Intermediate Hamiltonians for a harmonic trap with a soft Coulomb centre

In the continuum in three dimensions, H = −½∇² + V(r) (ħ = 1, unit mass), with V(r) = r²/2 − 4/√(1 + r²). Bound the lowest level E with ℓ = 0 and with ℓ = 1, by splitting off a solvable harmonic Hamiltonian H₀ and projecting the rest on N functions. Errors, in brackets, are relative to the kinetic energy.

Bounds are rounded outwards (lower ones down, upper ones up). Errors come from the printed numbers.

Write H = H₀ + W with W > 0. By Cauchy–Schwarz, W ≥ Σ|i⟩(B⁻¹)ᵢⱼ⟨j| for any N functions, where Bᵢⱼ = ⟨i|1/W|j⟩. Bazley takes H₀'s lowest eigenstates, so the levels are bounded below by those of an N×N matrix, but capped at the first level of H₀ that is left out. Ritz's upper bound uses ⟨i|W|j⟩ in place of B⁻¹. Integrals and eigenvalues are enclosed in interval arithmetic, and errors are measured from the middle of a validated node count's interval. The tables give that matrix's lowest eigenvalue, the cap, and the resulting bounds.

For ℓ = 0, −1.356110 < E < −1.356109, with a kinetic energy near 1.10, and the next level is between 1.23526 and 1.23527, with a kinetic energy near 2.09. The base potential 0.5r² − 4.25 leaves W = 4.25 − 4/√(1 + r²). H₀'s levels begin −2.75, −3/4 and 5/4, and its first two reduced radial functions are r e^(−r²/2) and (1 − 2r²/3)r e^(−r²/2). In the first, ⟨1/W⟩ ≈ 0.805749, whose inverse 1.24108 replaces ⟨W⟩ ≈ 1.52632. For N = 2, with normalized functions, B ≈ [[0.805749, 0.303065], [0.303065, 0.698202]] and B⁻¹ ≈ [[1.48324, −0.643823], [−0.643823, 1.71171]].
N | matrix's lowest | cap | lower | Ritz | lower, next level
1 | −1.509 | −3/4 | −1.51 (14%) | −1.22 (12%) | −0.75 (95%)
2 | −1.4394 | 5/4 | −1.440 (7.6%) | −1.330 (2.4%) | 1.13 (5.0%)
3 | −1.3884 | 3.25 | −1.389 (3.0%) | −1.3498 (0.57%) | 1.144 (4.4%)
4 | −1.3686 | 5.25 | −1.369 (1.2%) | −1.3543 (0.16%) | 1.191 (2.1%)
6 | −1.35830 | 9.25 | −1.3583 (0.20%) | −1.35589 (0.020%) | 1.2269 (0.40%)

Lowering the base to 0.5r² − 7.2 makes W more nearly constant, but lowers the caps. In its lowest state, ⟨1/W⟩ ≈ 0.227239, whose inverse 4.40065 replaces ⟨W⟩ ≈ 4.47632. For N = 2, with normalized functions, B ≈ [[0.2272394, 0.02600640], [0.02600640, 0.2075369]] and B⁻¹ ≈ [[4.46467, −0.559467], [−0.559467, 4.88853]].
N | matrix's lowest | cap | lower | Ritz | lower, next level
1 | −1.2994 | −3.7 | −3.70 (213%) | −1.22 (12%) | −3.70 (236%)
2 | −1.35823 | −1.7 | −1.70 (31%) | −1.330 (2.4%) | −1.70 (140%)
3 | −1.359801 | 0.3 | −1.3599 (0.34%) | −1.3498 (0.57%) | 0.30 (45%)
4 | −1.35806 | 2.3 | −1.3581 (0.18%) | −1.3543 (0.16%) | 1.2307 (0.22%)
6 | −1.356544 | 6.3 | −1.35655 (0.040%) | −1.35589 (0.020%) | 1.2337 (0.075%)
The cap sets the lower bound on E at N = 1 and 2.
The lowered base gives the better lower bound on E at N = 3, 4 and 6.

For ℓ = 1, 0.100211 < E < 0.100212, with a kinetic energy near 1.65, and the next level is between 2.45159 and 2.45160, with a kinetic energy near 2.59. With the base 0.5r² − 4.25, H₀'s levels begin −7/4, 1/4 and 9/4, and its first two reduced radial functions are r²e^(−r²/2) and (1 − 2r²/5)r²e^(−r²/2). In the first, ⟨1/W⟩ ≈ 0.558297, whose inverse 1.79116 replaces ⟨W⟩ ≈ 1.95697. For N = 2, with normalized functions, B ≈ [[0.558297, 0.146270], [0.146270, 0.532679]] and B⁻¹ ≈ [[1.93001, −0.529967], [−0.529967, 2.02283]].
N | matrix's lowest | cap | lower | Ritz | lower, next level
1 | 0.0412 | 1/4 | 0.041 (3.6%) | 0.21 (6.7%) | 0.25 (85%)
2 | 0.0535 | 9/4 | 0.053 (2.9%) | 0.121 (1.3%) | 2.25 (7.8%)
3 | 0.0804 | 4.25 | 0.080 (1.2%) | 0.1052 (0.30%) | 2.389 (2.4%)
4 | 0.09219 | 6.25 | 0.0921 (0.49%) | 0.1017 (0.090%) | 2.420 (1.2%)
6 | 0.09874 | 41/4 | 0.0987 (0.092%) | 0.10038 (0.010%) | 2.4453 (0.24%)

Lowering the base to 0.5r² − 7.2 makes W more nearly constant, but lowers the caps. In its lowest state, ⟨1/W⟩ ≈ 0.206005, whose inverse 4.85425 replaces ⟨W⟩ ≈ 4.90697. For N = 2, with normalized functions, B ≈ [[0.20600526, 0.019175767], [0.019175767, 0.19694771]] and B⁻¹ ≈ [[4.898642, −0.4769551], [−0.4769551, 5.123928]].
N | matrix's lowest | cap | lower | Ritz | lower, next level
1 | 0.1542 | −2.7 | −2.70 (170%) | 0.21 (6.7%) | −2.70 (199%)
2 | 0.100723 | −0.7 | −0.70 (48%) | 0.121 (1.3%) | −0.70 (122%)
3 | 0.09792 | 1.3 | 0.0979 (0.14%) | 0.1052 (0.30%) | 1.30 (44%)
4 | 0.09888 | 3.3 | 0.0988 (0.086%) | 0.1017 (0.090%) | 2.4483 (0.13%)
6 | 0.099901 | 7.3 | 0.09990 (0.019%) | 0.10038 (0.010%) | 2.4504 (0.046%)
The cap sets the lower bound on E at N = 1 and 2.
The lowered base gives the better lower bound on E at N = 3, 4 and 6.